Temple and Schur bounds for Cr₄ as a butterfly

All 4 sites are Cr³⁺ (s = 3/2). H = Σ J Sᵢ·Sⱼ over 5 bonds (model values, cm⁻¹):
J = 11 on 1–3
J = 10 on 1–4, 2–3, 2–4
J = 4 on 1–2
Bound E(S), the lowest energy of total spin S, and find the ground state's spin.

Bounds are rounded outwards (lower ones down, upper ones up), and the terms of Schur's sum are rounded up. Errors and differences come from the printed numbers.

With S(…) summing spins, H is H₀ = 4 S₁·S₂ + 10 S(1,2)·S(3,4) plus V = S₁·S₃. If S(1,2) and S(3,4) have spins a and b, H₀ has Kambe's levels ε = −3 a(a+1) − 5 b(b+1) + 5 S(S+1) − 15. Also S₁·S₃ ≥ −(3/2)×(3/2 + 1) = −3.75.

By Weyl, a sector's nth level is at least its nth ε − 3.75; ρ is this bound for n = 2. Its first Kambe state has ⟨H⟩ = η ≥ E, where each bond of V adds J × projection factors × the dot product of the groups it joins. V's squared elements w to other states follow from 6j symbols, and only nonzero ones are listed. Temple gives E ≥ η − Σw/(ρ − η) if η < ρ. The Schur complement gives E ≥ L if L < ρ and Σ w/(ε − 3.75 − L) ≤ η − L.

S = 0, 4 multiplets: (a, b) = (3, 3) at ε = −111, (2, 2) at −63, (1, 1) at −31, (0, 0) at −15.
  η = −111 + 1×(1/2)×(1/2)×(−12) = −114, and ρ = −66.75.
  To (2, 2) at −63: w = 63/80 = 0.7875
  Temple: E ≥ −114 − 0.7875/47.25 ≥ −114.01667.
  Schur: L = −114.01667 works, as 0.7875/47.26667 ≤ 0.016661 ≤ 0.01667.

S = 1, 9 multiplets: (a, b) = (3, 3) at ε = −101, (2, 3) at −83, (3, 2) at −71, (2, 2) at −53, …
  η = −101 + 1×(1/2)×(1/2)×(−11) = −103.75, and ρ = −86.75.
  To (2, 3) at −83: w = 1/4 = 0.25
  To (3, 2) at −71: w = 1/4 = 0.25
  To (2, 2) at −53: w = 7/10 = 0.7
  Temple: E ≥ −103.75 − 1.2/17 ≥ −103.8206.
  Schur: L = −103.7882 works, as 0.25/17.0382 + 0.25/29.0382 + 0.7/47.0382 ≤ 0.01468 + 0.00861 + 0.01489 = 0.03818 ≤ 0.0382.

Diagonalization certifies −114.0159134 ≤ E(0) ≤ −114.0159133. Errors from that upper end, relative to η − E ≈ −114 + 114.0159133 = 0.0159133, with Schur and Ritz keeping the lowest Kambe states exactly:
  Weyl: ≥ −114.75 (4613%)
  Temple: ≥ −114.01667 (4.8%)
  1 state: ≥ −114.01667 (4.8%), ≤ −114 (100%)
  2 states: ≥ −114.0159138 (<0.01%), ≤ −114.0159039 (0.059%)
Second-order perturbation theory, −114 − 0.7875/48 ≈ −114.01641, is too low by 3.1% of η − E.

For other spins Weyl gives E(2) ≥ −84.75 from (3, 3), E(3) ≥ −54.75 from (3, 3), E(4) ≥ −14.75 from (3, 3), and no less for the rest. So S = 0 is lowest, by between −103.7882 + 114.0159133 = 10.2277133 and −103.75 + 114.0159134 = 10.2659134 cm⁻¹.